Deep tunnelling of CD₃ in butanal

The CD₃ group of butanal (SMILES CCCC=O), with the dihedrals O–C–C–C near 0° and C–C–C–C near 180°, turns about its C–C bond. In cm⁻¹, on 2π-periodic functions,

H = −3.18 d²/dφ² + V, V = 1127(1 − cos 3φ)/2 + 4(1 − cos 6φ)/2.

V was fitted to MP2/def2-TZVP energies along a relaxed scan, and F = 3.18 comes from the reduced moment of inertia; the rounded numbers define H.

The ground state, of energy E₀, has period 2π/3. The lowest level whose state gains a phase exp(2πi/3) over that angle lies higher by δ. Bound δ without subtracting two energies. All claims are about this model, not about experiment.

Bounds on E₀, δ and the integrals M and R are rounded outwards (lower ones down, upper ones up), but the tabulated q± and ψ± to the nearest. Ratios, percentages and bounds on δ come from the printed numbers.

Put θ = 3φ, let ψ be the ground state, and write M = ∫ψ² dθ and R = ∫ψ⁻² dθ over one period. Write the other state as fψ, with f(θ + 2π) = exp(2πi/3)f(θ). Then δ = min 28.62∫ψ²|f′|²/∫ψ²|f|². Over any period f changes by √3|f|, so by Cauchy–Schwarz 3|f|² ≤ R∫ψ²|f′|², and δ ≥ 85.86/(MR). Since 4·4 < 1127, V rises all the way from θ = 0 to π, and ψ falls. Now try f = 1 + (exp(2πi/3) − 1)t, with t(θ) = R⁻¹∫₀^θ ψ⁻². It has |f|² = 1 − 3t(1 − t), and ψ²t ≤ θ/R up to π, so ∫ψ²|f|² ≥ M − 3π²/R and δ ≤ 85.86/(MR − 3π²).

A rough E₀ is enough. With c = cos θ, exp(3.03c) has local energy 304.7426 − 476.7814c + 258.7574c² ≥ 85.1, which is Barta's lower bound. The state cos^12(θ/2) has ⟨c⟩ = 12/13 and energy 28.62·12²/92 + 1127/26 + 4·25/(13·14) ≈ 44.80 + 43.35 + 0.55. So 85.1 ≤ E₀ ≤ 88.7.

Start at the barrier top with ψ = 1, ψ′ = 0, and follow ψ″ = qψ, q = (V − E₀)/28.62, into the well. By Sturm's comparison a larger q makes ψ larger. On 6 steps of 30°, use q₊ = (max V − 85.1)/28.62 or q₋ = (min V − 88.7)/28.62, with values of ψ± at each step's end:

θ | V | q₋ | q₊ | ψ₋ | ψ₊
180° to 150° | 1127.0 to 1052.5 | 33.68 | 36.40 | 10.5 | 11.8
150° to 120° | 1052.5 to 848.3 | 26.54 | 33.80 | 165 | 252
120° to 90° | 848.3 to 567.5 | 16.73 | 26.66 | 1580 | 4000
90° to 60° | 567.5 to 284.8 | 6.850 | 16.86 | 7880 | 38700
60° to 30° | 284.8 to 76.5 | −0.4265 | 6.976 | 18300 | 195000
30° to 0° | 76.5 to 0.0 | −3.099 | −0.3007 | held | 459000

The first entries are cosh(5.803π/6) and cosh(6.034π/6). ψ₋ is held constant from the step on which it would turn down, since the true ψ keeps rising. Integrating exactly, M ≤ 2∫ψ₊² ≤ 1.33×10¹¹ and R ≤ 2∫ψ₋⁻² ≤ 0.345, which already proves δ ≥ 1.87×10⁻⁹ cm⁻¹. The table refines the steps, and its starred rows use 88.534 ≤ E₀ ≤ 88.535, from 13 plane waves and a Schur complement.

steps | M | R | δ | upper/lower | time
6 | [5.65×10⁸, 1.33×10¹¹] | [0.331, 0.345] | [1.87×10⁻⁹, 4.60×10⁻⁷] | 250 | 2 ms
20 | [4.58×10⁹, 2.46×10¹⁰] | [0.3317, 0.3339] | [1.04×10⁻⁸, 5.66×10⁻⁸] | 5.4 | 3 ms
100 | [8.77×10⁹, 1.33×10¹⁰] | [0.33198, 0.33281] | [1.93×10⁻⁸, 2.95×10⁻⁸] | 1.53 | 8 ms
500 | [9.97×10⁹, 1.17×10¹⁰] | [0.33206, 0.33270] | [2.20×10⁻⁸, 2.60×10⁻⁸] | 1.18 | 40 ms
2500 | [1.02×10¹⁰, 1.14×10¹⁰] | [0.33208, 0.33268] | [2.26×10⁻⁸, 2.54×10⁻⁸] | 1.12 | 200 ms
2500* | [1.027×10¹⁰, 1.041×10¹⁰] | [0.3326386, 0.3326483] | [2.479×10⁻⁸, 2.514×10⁻⁸] | 1.014 | 200 ms
20000* | [1.0327×10¹⁰, 1.0344×10¹⁰] | [0.3326427, 0.3326442] | [2.4952×10⁻⁸, 2.4995×10⁻⁸] | 1.0017 | 1.5 s

At 2500 steps the rough E₀ accounts for 88% of ln(upper/lower). In the end E₀ is known to 0.001 cm⁻¹ and δ to 4.3×10⁻¹¹, or 0.17% of itself; subtraction would need both levels to 13 digits (uncertified, it gives 2.4973×10⁻⁸). Half a tunnelling period of the CD₃ group in butanal is about 0.00067 s. Mathieu's deep-well formula 171.72·√(2/π)·s^(3/4)·exp(−4√s), with s = 1127/28.62 ≈ 39.3781 and the term 4(1 − cos 6φ)/2 ignored, gives 2.70×10⁻⁸, or 1.08 times the lower bound.

Gaps and ratios use the printed bounds unless stated. Intermediate decimals and uncertified values are each rounded from full precision. The final bounds are the row with 20000 steps, and the worked staircase is the first row.